Pair binding on a seven-site cluster with 18 bonds in the repulsive Hubbard model, over a range of U

The seven sites have one orbital each, and the 18 bonds are 1–2–3–4–5, 1–3, 1–4, 1–5, 1–6, 1–7, 2–4, 2–5, 2–6, 2–7, 3–5, 3–6, 3–7, 4–6 and 4–7. The Hamiltonian is H = −t Σ hᵢⱼ + U Σ nᵢ↑nᵢ↓, where hᵢⱼ = Σσ (c†ᵢσ cⱼσ + h.c.) hops along a bond. Here t = 1, so energies are in units of t.

E(N) is the lowest energy of this finite model with N electrons, and Δ = E(8) + E(6) − 2E(7) is negative when a pair binds. What is its sign throughout 1 ≤ U ≤ 2?

Lower bounds are rounded down, intervals where Δ's sign is proved are rounded inwards, and those that contain a change of sign outwards. Percentages come from the printed intervals.

The one-electron levels are −5.275, 0 (twice), 1 (three times) and 2.275, so seven free electrons leave an open shell, with one in the three orbitals at 1. Values on a grid prove nothing in between, but each E is a minimum of functions linear in U, and so is concave. It therefore lies above the chord through any two lower bounds, between their points, and below the straight line ⟨H(U)⟩ of any one trial state, whose slope is that state's number of doubly occupied sites. The lower bounds below come from verified Cholesky factorizations (the numbers of multiplets are 1225 for N = 6, 1225 for N = 7 and 1225 for N = 8; 3.1 s in all), and the lines from the lowest state at each point, rounded upwards.

U | E(6) ≥ | line above E(6) | E(7) ≥ | line above E(7) | E(8) ≥ | line above E(8)
1 | −8.7152 | −10.4962 + 1.7812U | −7.5468 | −9.4901 + 1.9434U | −6.3876 | −8.4761 + 2.0887U
1.25 | −8.2733 | −10.4656 + 1.754U | −7.0648 | −9.4559 + 1.913U | −5.8700 | −8.435 + 2.0522U
1.5 | −7.8382 | −10.4281 + 1.7267U | −6.5904 | −9.4139 + 1.8825U | −5.3615 | −8.3849 + 2.0157U
1.538 | −7.7727 | −10.4218 + 1.7226U | −6.5282 | −8.3005 + 1.1524U | −5.2850 | −8.3765 + 2.0102U
1.54 | −7.7692 | −10.4215 + 1.7224U | −6.5259 | −8.2998 + 1.152U | −5.2810 | −8.376 + 2.0099U
1.6 | −7.7054 | −9.3039 + 0.9992U | −6.4572 | −8.279 + 1.1388U | −5.1607 | −8.3623 + 2.0011U
2 | −7.3502 | −8.3668 + 0.5084U | −6.0194 | −8.1189 + 1.0499U | −4.5322 | −7.315 + 1.3915U

The lines above E(7) from U = 1.6 and 2 meet at U ≈ 1.8009, at a height of −6.2281. The rival chord, under the mean of E(6) and E(8), is at −6.1860 there and clears both ends too, so Δ > 0 on that whole interval. The points were chosen one at a time, each near the middle of a long stretch that was still open. Using every interval's chords and the lines from its two ends, they decide this much:

point added | proved | share of the range left open
1 and 2 | Δ < 0 on (1, 1.01); Δ > 0 on (1.87, 2) | 86%
1.5 | Δ < 0 on (1, 1.19) and (1.28, 1.51); Δ > 0 on (1.71, 2) | 29%
1.6 | Δ < 0 on (1, 1.198) and (1.277, 1.517); Δ > 0 on (1.555, 2) | 12%
1.25 | Δ < 0 on (1, 1.517); Δ > 0 on (1.555, 2) | 3.8%
1.54 | Δ < 0 on (1, 1.5359); Δ > 0 on (1.5392, 2) | 0.33%
1.538 | Δ < 0 on (1, 1.53859); Δ > 0 on (1.53903, 2) | 0.044%

Δ changes sign somewhere in 1.53859 ≤ U ≤ 1.53903. Repulsion alone thus binds a pair here: at U = 1.5, two copies of the cluster gain at least 0.0186 (in units of t) by holding 6 and 8 electrons instead of 7 each.